A particle in a wavy disc with the harmonics 2 and 4

A hard wall follows (ρ cos t, ρ sin t), with ρ = 1 + 0.2 cos 2t − 0.05 cos 4t. Bound the lowest eigenvalue λ of the continuum −∇² inside.

Bounds, including those on the sums u and v, are rounded outwards (lower ones down, upper ones up). Percentages come from the printed bounds.

The area is 1.02125π, so Faber–Krahn gives λ ≥ 5.662. In polar coordinates, these two sums solve −∇²ψ = k²ψ exactly, for k = 2.43 and 2.56:

u = J₀(2.43r) + 0.65 J₂(2.43r) cos 2θ − 1.5 J₄(2.43r) cos 4θ + 7 J₆(2.43r) cos 6θ
v = J₀(2.56r) + 0.7 J₂(2.56r) cos 2θ − 1.3 J₄(2.56r) cos 4θ + 5.2 J₆(2.56r) cos 6θ

Along the part of the wall that symmetry doesn't repeat, with each term rounded to three decimals and left out if that gives zero:

t | r | u on the wall | v on the wall
0° | 1.150 | −0.183 + 0.310 − 0.159 + 0.054 = 0.022 | −0.240 + 0.339 − 0.162 + 0.054 = −0.009
7.5° | 1.150 | −0.183 + 0.300 − 0.138 + 0.038 = 0.017 | −0.240 + 0.328 − 0.140 + 0.038 = −0.014
15° | 1.148 | −0.181 + 0.269 − 0.079 = 0.009 | −0.239 + 0.294 − 0.081 = −0.026
22.5° | 1.141 | −0.174 + 0.219 − 0.037 = 0.008 | −0.232 + 0.240 − 0.036 = −0.028
30° | 1.125 | −0.157 + 0.154 + 0.074 − 0.048 = 0.023 | −0.217 + 0.169 + 0.076 − 0.048 = −0.020
37.5° | 1.095 | −0.125 + 0.078 + 0.118 − 0.029 = 0.042 | −0.186 + 0.087 + 0.121 − 0.029 = −0.007
45° | 1.050 | −0.074 + 0.118 = 0.044 | −0.137 + 0.122 = −0.015
52.5° | 0.992 | −0.002 − 0.073 + 0.085 + 0.017 = 0.027 | −0.067 − 0.082 + 0.087 + 0.017 = −0.045
60° | 0.925 | 0.084 − 0.131 + 0.039 + 0.016 = 0.008 | 0.019 − 0.149 + 0.040 + 0.016 = −0.074
67.5° | 0.859 | 0.174 − 0.171 + 0.008 = 0.011 | 0.111 − 0.195 + 0.008 = −0.076
75° | 0.802 | 0.254 − 0.192 − 0.023 = 0.039 | 0.194 − 0.221 − 0.024 = −0.051
82.5° | 0.764 | 0.308 − 0.201 − 0.034 − 0.004 = 0.069 | 0.250 − 0.232 − 0.035 − 0.004 = −0.021
90° | 0.750 | 0.327 − 0.203 − 0.036 − 0.005 = 0.083 | 0.270 − 0.234 − 0.038 − 0.005 = −0.007

A fine grid with a bound on the second derivative proves u ≥ 0.0054 and v ≤ −0.0070 on the whole wall. As v(0) = 1, a nodal domain of v lies inside, so λ ≤ 2.56² = 6.5536. If u were negative somewhere inside, that nodal domain would have the level 2.43², and so by Faber–Krahn an area of at least 0.9793π. For r ≤ 0.25, |Jₘ(x)| ≤ (x/2)ᵐ/m! gives u ≥ J₀(0.6075) − 0.031 > 0. The remaining area 0.95875π is too small. So u is positive, and by Barta λ ≥ 2.43² = 5.9049. Linear programs for the coefficients, which must leave a margin for the gaps in the grid, give:

highest order | lower | upper | gap/upper | time
0 | 4.3 | 10.3 | 58% | 0.2 s
2 | 5.24 | 7.25 | 28% | 0.3 s
4 | 5.79 | 6.65 | 13% | 0.4 s
8 | 6.05 | 6.37 | 5.0% | 0.5 s
14 | 6.158 | 6.259 | 1.6% | 0.7 s
22 | 6.191 | 6.226 | 0.56% | 1.1 s
34 | 6.194 | 6.223 | 0.47% | 1.5 s

The best lower bound, 6.194, beats Faber–Krahn by 9.4%.